Twelve spin-½ electrons on Haldane's sphere at 2l = 9 with V₀ repulsion, total spin 0

N = 12 spin-½ electrons share the 10 orbitals of one Landau level on a sphere, a finite shell with l = 9/2. That is one flux quantum above the value 2l = (3/4) N − 1 of the singlet ν = 4/3 state. With n_m the number of pairs of angular momentum 2l − m (spin triplets for odd m, singlets otherwise), and Haldane's pseudopotentials V_m as coefficients,
H = n₀.
Bound the lowest energy E with total spin S = 0.

After allowing for any numerical error, bounds are rounded outwards (lower ones down, upper ones up), and the certificate's constant down. Gaps come from the printed numbers.

The 10 numbers n_m ≥ 0 sum to 66, of which S(S + 1)/2 + 3N(N − 2)/8 = 45 are triplets. Spread evenly over the pair states they give 7.2545, the mean energy of all 13,860 states with S = S_z = 0. The best S = 0 vector in 2,592 occupation states (0.3 s) gives E ≤ 3.8001. Gaps to the upper bound are given as shares of the 3.4544 gained below that mean.

Minimizing ⟨H⟩ over mean n_m, under conditions that every state obeys, bounds E from below. The rank-k density multipole has the square G_k = 12 + 2 Σ R_k(m) n_m ≥ 0, where the 6j symbol in R_k(m) = 10(−1)^m{9/2 9/2 9−m; 9/2 9/2 k} makes it a polynomial in x = (9 − m)(10 − m)/49.5 − 1: R₁ = x, R₂ = (99 x² + 2 x − 33)/64. The spin density gives G′_k = 36 + 2 (Σ_triplet − 3 Σ_singlet) R_k n_m ≥ 0. The eight holes form h_m = n_m − (1/5) w_m ≥ 0 pairs in a channel of w_m states, so n₀ ≥ 19/5, n₁ ≥ 51/5, n₂ ≥ 3 and so on.
The G_k with k ≤ 3 leave the bound at the trivial 0.
With G₁, …, G₄ alone, the minimum 1.3460 has n₀ ≈ 1.346, n₁ ≈ 26.20, n₃ ≈ 5.57, n₄ ≈ 19.65, n₅ ≈ 6.94 and n₉ ≈ 6.28, where R₄ ≈ 0.126, −0.434, 0.382, −0.020, −0.408, 1.000 and G₁ = G₂ = G₃ = G₄ = 0.
With G₁, …, G₅ alone, the minimum 2.1544 has n₀ ≈ 2.1544, n₁ ≈ 23.27, n₃ ≈ 17.08, n₄ ≈ 8.12, n₆ ≈ 9.00, n₇ ≈ 4.65 and n₈ ≈ 1.72, where R₅ ≈ 0.042, −0.238, −0.121, −0.395, 0.451, 0.288, −0.394 and G₁ = G₂ = G₃ = G₄ = G₅ = 0.
With G₁, …, G₆ alone, the minimum 2.2697 has n₀ ≈ 2.2697, n₁ ≈ 22.52, n₂ ≈ 1.68, n₃ ≈ 16.50, n₄ ≈ 5.09, n₅ ≈ 3.06, n₆ ≈ 11.96 and n₉ ≈ 2.92, where R₆ ≈ 0.010, −0.087, 0.288, −0.425, 0.121, 0.382, −0.186, 1.000 and G₁ = G₂ = G₃ = G₄ = G₅ = G₆ = 0.
With G₁, …, G₈ alone, the minimum 2.2834 has n₀ ≈ 2.28348, n₁ ≈ 22.39, n₂ ≈ 2.11, n₃ ≈ 15.99, n₄ ≈ 4.33, n₅ ≈ 6.46, n₆ ≈ 7.83, n₇ = 9/55 and n₈ ≈ 4.45, where R₇ ≈ 0.002, −0.021, 0.105, −0.288, 0.438, −0.258, −0.261, 0.485, 0.131 and G₁ = G₂ = G₃ = G₄ = G₅ = G₆ = G₇ = 0.
Each row gives the bound, and the multipole that its minimum violates most (relative to its constant term), both from unrounded n_m.
conditions | E ≥ | gap | worst multipole | time
G_k, k ≤ 3 | 0.0000 | 110% | G₄ = −30 | <1 ms
G_k, k ≤ 4 | 1.3460 | 71% | G₅ = −30 | 1 ms
G_k, k ≤ 5 | 2.1544 | 48% | G₆ = −12 | 1 ms
G_k, k ≤ 6 | 2.2697 | 44% | G₇ = −7.3 | 2 ms
G_k, k ≤ 8 | 2.2834 | 44% | G′₂ = −21 | <1 ms
all G_k, G′_k | 2.2861 | 44% | all ≥ 0 | 2 ms
+ holes | 3.8000 | 0.0029% | all ≥ 0 | 5 ms

A rounded certificate for the full linear program subtracts
h₀
from H, leaving the constant 3.800000 and pair energies ≥ 0.000000. So E ≥ 0 + 3.800000 ≥ 3.8000.

In all, 3.8000 ≤ E ≤ 3.8001.

The mean n_m at each optimum, and the structure factor from all the unrounded n_m (uncertified):
m | x | spread evenly | linear program | best trial
0 | 0.82 | 7.25 | 3.80 | 3.80
1 | 0.45 | 17.00 | 17.21 | 18.41
2 | 0.13 | 5.73 | 8.43 | 6.85
3 | −0.15 | 13.00 | 12.69 | 12.11
4 | −0.39 | 4.20 | 6.77 | 5.76
5 | −0.60 | 9.00 | 5.40 | 8.43
6 | −0.76 | 2.67 | 1.40 | 3.32
7 | −0.88 | 5.00 | 9.10 | 5.01
8 | −0.96 | 1.15 | 0.60 | 1.26
9 | −1.00 | 1.00 | 0.60 | 1.05
G_k/12 for k = 1, …, 9, linear program: 0, 0.06, 0, 0.71, 0.68, 0.08, 1.33, 0.61, 0.14.
Best trial: 0.01, 0.10, 0.19, 0.31, 0.43, 0.56, 0.65, 0.66, 0.55.

The same conditions, spin by spin:
S | E ≥ | E ≤
0 | 3.8000 | 3.8001
1 | 3.7999 | 3.8001
2 | 3.7999 | 3.8001
3 | 3.7999 | 3.8001
4 | 3.7999 | 3.8001
No spin is excluded for the ground state. A Zeeman term −B S_z forces S = 4 when B > 0.0002.